Is Na₂O linear or bent?

Let ρ be the departure of the Na–O–Na angle of Na₂O from 180°, in radians, and model the bend as motion in a whole plane with radius ρ. In cm⁻¹,

H = −1.43∇² + V, V = −69ρ² + 331ρ⁴ + 68ρ⁶.

V was fitted to MP2/def2-TZVPP energies along a relaxed scan to ρ = 1.4 (rms error 1 cm⁻¹), and K = 1.43 comes from the mass-weighted length of that path's inner part; the rounded numbers define H. Its levels E(n, ℓ) have n radial nodes and angular momentum ℓ. Bound γ = 1 − 4[E(0,1) − E(0,0)]/[E(1,0) − E(0,0)], which is −1 for a harmonic linear molecule and +1 for a rigidly bent one. All claims are about this model, not about experiment.

Bounds, including derived ones, are rounded outwards (lower ones down, upper ones up). Slacks come from the printed numbers.

V is lowest, −3.52, at an angle of 161.8°. Put t = ρ². The uncertainty relation in sector ℓ is ⟨−∇²⟩⟨t⟩ ≥ (ℓ + 1)², so a line under V(t) gives a bound. V exceeds its tangent at t = b by (331 + 136b + 68t)(t − b)². For ℓ = 0, b = 0.17 gives −10.23 + 2√(1.43·49.4356), so E(0,0) ≥ 6.5. For ℓ = 1, b = 0.24 gives −20.95 + 4√(1.43·101.6304), so E(0,1) ≥ 27.2. For ℓ = 2, b = 0.3 gives −33.46 + 6√(1.43·147.96), so E(0,2) ≥ 53.8.

From above, the radial function ρ^p exp(−kt) has ⟨tʲ⟩ = (p + 1)…(p + j)/(2k)ʲ and kinetic energy 2Kk(1 + ℓ²/p), or 2Kk at ℓ = 0. For ℓ = 0, p = 0 and k = 4.25 give kinetic energy 12.155 and ⟨V⟩ = −8.118 + 9.163 + 0.664, so E(0,0) ≤ 13.87. For ℓ = 1, p = 1 and k = 5.1 give kinetic energy 29.17 and ⟨V⟩ = −13.53 + 19.09 + 1.54, so E(0,1) ≤ 36.3. For ℓ = 2, p = 3 and k = 7.4 give kinetic energy 49.383 and ⟨V⟩ = −18.649 + 30.223 + 2.517, so E(0,2) ≤ 63.48.

Barta's bound, the least local energy Hψ/ψ of a nodeless radial function, can follow the shape of V. The function exp(−18.92t)(1 + 0.504t)^33 has local energy

(13.0874 + 10.1443t + 39.3445t² − 135.994t³ + 152.623t⁴ + 17.2731t⁵)/(1 + 0.504t)²,

which dips to 13.0114 at t = 0.059 and 13.0114 at t = 0.36. The table gives its minimum, checked by Sturm's theorem, and each bound's slack, which is its distance to the opposite bound in the last row of the final table, relative to the zero-point energy 16.58.

ℓ | Barta's function | bound | slack | slack of the tangent | slack from above
0 | exp(−18.92t)(1 + 0.504t)^33 | 13.011 | 0.30% | 40% | 4.9%
1 | ρ exp(−23.548t)(1 + 0.341t)^60 | 35.151 | 0.31% | 48% | 6.6%
2 | ρ² exp(−23.21t)(1 + 0.326t)^60 | 62.62 | 1.2% | 54% | 4.0%

E(1,0) has a node, so Barta's bound does not reach it. Write V = −229.296212 + 522.9716ρ² + (430.28 + 68ρ²)(ρ² − 0.73)², and replace the square of R = ρ² − 0.73 by RPR ≤ R², where P projects on N states of the oscillator in front (and likewise for ρR, with ρ times those states), as Bazley and Fox do. That lowers every level and leaves a finite matrix. With Ritz values from above, in N + 2 states:

N | E(0,0) | E(0,1) | E(0,2) | E(1,0) | γ | time
1 | [−66, 14] | [−14, 36] | [37, 63] | [26, 74] | [−33, 1] | 10 ms
2 | [12.40, 13.07] | [34.98, 35.22] | [62.19, 62.84] | [40, 71] | [−2.4, −0.4] | 10 ms
3 | [12.95, 13.07] | [34.98, 35.21] | [62.56, 62.82] | [69.59, 70.41] | [−0.576, −0.525] | 10 ms
4 | [13.049, 13.061] | [35.1944, 35.2023] | [62.8110, 62.8141] | [69.97, 70.39] | [−0.558, −0.543] | 10 ms
5 | [13.06055, 13.06076] | [35.2011, 35.2022] | [62.8117, 62.8139] | [70.3739, 70.3797] | [−0.54532, −0.54505] | 10 ms
6 | [13.06064, 13.06075] | [35.202047, 35.202145] | [62.813790, 62.813833] | [70.3757, 70.3794] | [−0.54526, −0.54513] | 20 ms
7 | [13.060739, 13.060741] | [35.202131, 35.202144] | [62.813803, 62.813830] | [70.379260, 70.379346] | [−0.545149, −0.545145] | 20 ms

So in this model Na₂O is quasi-linear, on the linear side. Its ground level lies above the barrier to linearity, by about 13.1 cm⁻¹. E(1,0) − E(0,2), which is zero for an oscillator, lies in [7.5654, 7.5656].

Gaps and ratios use the printed bounds unless stated. Intermediate decimals and uncertified values are each rounded from full precision. The verdict uses the row N = 7.